Contact forces on a line: energy bounds for ABC with masses 2 : 1 : 2

Particles on a continuous line, at zero total momentum, have H = Σpᵢ²/2mᵢ − Σgᵢⱼ δ(xᵢ − xⱼ), with ħ = 1, masses m_A = 2, m_B = 1 and m_C = 2, and couplings g_AC = 3, g_BC = 0 and g_AB = 1, 2 or 5. Bound the bottom E of the spectrum of ABC, and test its stability.

Bounds given as decimals are rounded outwards (lower ones down, upper ones up), and decimal values of ε down. Percentages come from the printed numbers.

Pairs. If the kinetic energy is shared out as Σaᵢⱼpᵢⱼ², with pᵢⱼ conjugate to xᵢ − xⱼ, each attractive pair contributes at least −g²/4a. With μ the reduced mass, the naive a = 1/(4μ) drops the pairs' overall motion, and Hall and Post's a = (mᵢ + mⱼ)/(2μΣm) does not. Their optimized version also mixes spectators' momenta into each pᵢⱼ (particles are numbered alphabetically). Percentages are gaps to the best upper bound, relative to its size.
For g_AB = 1, the attractive pairs AB and AC get a = (3/8, 1/4) and E ≥ −2/3 − 9 = −29/3 (98%), or a = (9/20, 2/5) and E ≥ −5/9 − 45/8 = −445/72 (27%). With p₁₂ = (p₁ − p₂)/2 + (91/194)p₃ and p₁₃ = (p₁ − p₃)/2 + (1/26)p₂, the shares can be a = (0.63790, 0.49938), rounded down, and E ≥ −4.898 (0.43%).
For g_AB = 2, the attractive pairs AB and AC get a = (3/8, 1/4) and E ≥ −8/3 − 9 = −35/3 (96%), or a = (9/20, 2/5) and E ≥ −20/9 − 45/8 = −565/72 (32%). With p₁₂ = (p₁ − p₂)/2 + (59/144)p₃ and p₁₃ = (p₁ − p₃)/2 + (2/17)p₂, the shares can be a = (0.6767, 0.4944), rounded down, and E ≥ −6.029 (1.2%).
For g_AB = 5, the attractive pairs AB and AC get a = (3/8, 1/4) and E ≥ −50/3 − 9 = −77/3 (95%), or a = (9/20, 2/5) and E ≥ −125/9 − 45/8 = −1405/72 (48%). With p₁₂ = (p₁ − p₂)/2 + (9/32)p₃ and p₁₃ = (p₁ − p₃)/2 + (11/36)p₂, the shares can be a = (0.7320, 0.4644), rounded down, and E ≥ −13.39 (1.7%).

Orderings. Cut space into the orderings of the particles, and split each contact's g into shares y and y′ for the two orderings that meet there. In one ordering, give the particles numbers u that step up by y from left to right. Completing the squares |∂ᵢΨ + 2mᵢuᵢΨ|², with Σmu shifted to 0, absorbs those shares and leaves the energy ε = −2[Σmu² − (Σmu)²/Σm], so E ≥ min ε. One choice is y = g/2. Another is Barta's, 2mᵢuᵢ = −∂ᵢ ln ψ for ψ = exp(−Σκᵢⱼ|xᵢ − xⱼ|) with κ = μg, and then ε is ψ's local energy. Mirror images are counted together.
For g_AB = 1, κ = 2/3 (AB), 3 (AC) and 0 (BC).
ordering | ε for y = g/2 | 2mu from ψ | its ε
ABC | −3/5 | −11/3, 2/3, 3 | −35/6
ACB | −27/5 | −11/3, 3, 2/3 | −35/6
BAC | −7 | −2/3, −7/3, 3 | −23/6
Halving is limited by BAC, where u = (0, 1/2, 2) and E ≥ −2[17/2 − 5²/5] = −7 (44%). Barta's choice is limited by ABC, and gives E ≥ −35/6 (20%).
For g_AB = 2, κ = 4/3 (AB), 3 (AC) and 0 (BC).
ordering | ε for y = g/2 | 2mu from ψ | its ε
ABC | −12/5 | −13/3, 4/3, 3 | −47/6
ACB | −27/5 | −13/3, 3, 4/3 | −47/6
BAC | −47/5 | −4/3, −5/3, 3 | −23/6
Halving is limited by BAC, where u = (0, 1, 5/2) and E ≥ −2[29/2 − 7²/5] = −47/5 (58%). Barta's choice is limited by ABC, and gives E ≥ −47/6 (32%).
For g_AB = 5, κ = 10/3 (AB), 3 (AC) and 0 (BC).
ordering | ε for y = g/2 | 2mu from ψ | its ε
ABC | −15 | −19/3, 10/3, 3 | −107/6
ACB | −27/5 | −19/3, 3, 10/3 | −107/6
BAC | −107/5 | −10/3, 1/3, 3 | −47/6
Halving is limited by BAC, where u = (0, 5/2, 4) and E ≥ −2[89/2 − 13²/5] = −107/5 (63%). Barta's choice is limited by ABC, and gives E ≥ −107/6 (36%).

Best shares. Maximizing min ε, with y + y′ ≥ g at each contact, is a convex problem, whose solution is rounded here. The last column compares its multipliers with the orderings' probabilities in the best one-term trial state, each rounded so that they add up to 1. For g_AB = 1:
ordering | y | ε | probability
ABC | 1.191, 0.324 | −4.892 | 0.115 / 0.102
ACB | 1.515, −0.324 | −4.892 | 0.445 / 0.429
BAC | −0.191, 1.485 | −4.898 | 0.440 / 0.469
So E ≥ −4.898, and with six decimals in y, E ≥ −4.894 (0.35%, 0.06 s).
For g_AB = 2:
ordering | y | ε | probability
ABC | 1.57, 0.02 | −6.018 | 0.194 / 0.168
ACB | 1.59, −0.02 | −6.018 | 0.399 / 0.371
BAC | 0.43, 1.41 | −6.038 | 0.407 / 0.461
So E ≥ −6.038, and with six decimals in y, E ≥ −6.026 (1.2%, 0.01 s).
For g_AB = 5:
ordering | y | ε | probability
ABC | 2.79, −0.75 | −13.34 | 0.310 / 0.282
ACB | 2.04, 0.75 | −13.34 | 0.293 / 0.260
BAC | 2.21, 0.96 | −13.43 | 0.397 / 0.458
So E ≥ −13.43, and with six decimals in y, E ≥ −13.37 (1.6%, 0.01 s).

Upper bounds. The state exp(−Σ c × gap between neighbours) is continuous if each rate c depends only on the two groups that the gap separates, and an ordering then has weight Π1/c, as does its mirror image.
For g_AB = 1, ψ has c = 11/3 (A|BC), 2/3 (B|AC) and 3 (C|AB), and the weighted mean of its ε gives E ≤ −29/6. Rates (3.5, 0.76, 3.2) give −4.866, and a sum of six such terms gives −4.877 (0.6 s).
For g_AB = 2, ψ has c = 13/3 (A|BC), 4/3 (B|AC) and 3 (C|AB), and the weighted mean of its ε gives E ≤ −35/6. Rates (4.1, 1.5, 3.3) give −5.916, and a sum of six such terms gives −5.955 (0.9 s).
For g_AB = 5, ψ has c = 19/3 (A|BC), 10/3 (B|AC) and 3 (C|AB), and the weighted mean of its ε gives E ≤ −77/6. Rates (6, 3.7, 3.4) give −13.05, and a sum of six such terms gives −13.16 (0.6 s).

Result. The same method bounds the fragments, whose energies are the break-up thresholds. For g_AB = 1, −4.894 ≤ E ≤ −4.877. The thresholds obey E(AC) ≥ −9/2, E(AB) ≥ −1/3 and E(BC) ≥ 0, so ABC is stable by at least 0.37. For g_AB = 2, −6.026 ≤ E ≤ −5.955. The thresholds obey E(AC) ≥ −9/2, E(AB) ≥ −4/3 and E(BC) ≥ 0, so ABC is stable by at least 1.4. For g_AB = 5, −13.37 ≤ E ≤ −13.16. The thresholds obey E(AB) ≥ −25/3, E(AC) ≥ −9/2 and E(BC) ≥ 0, so ABC is stable by at least 4.8.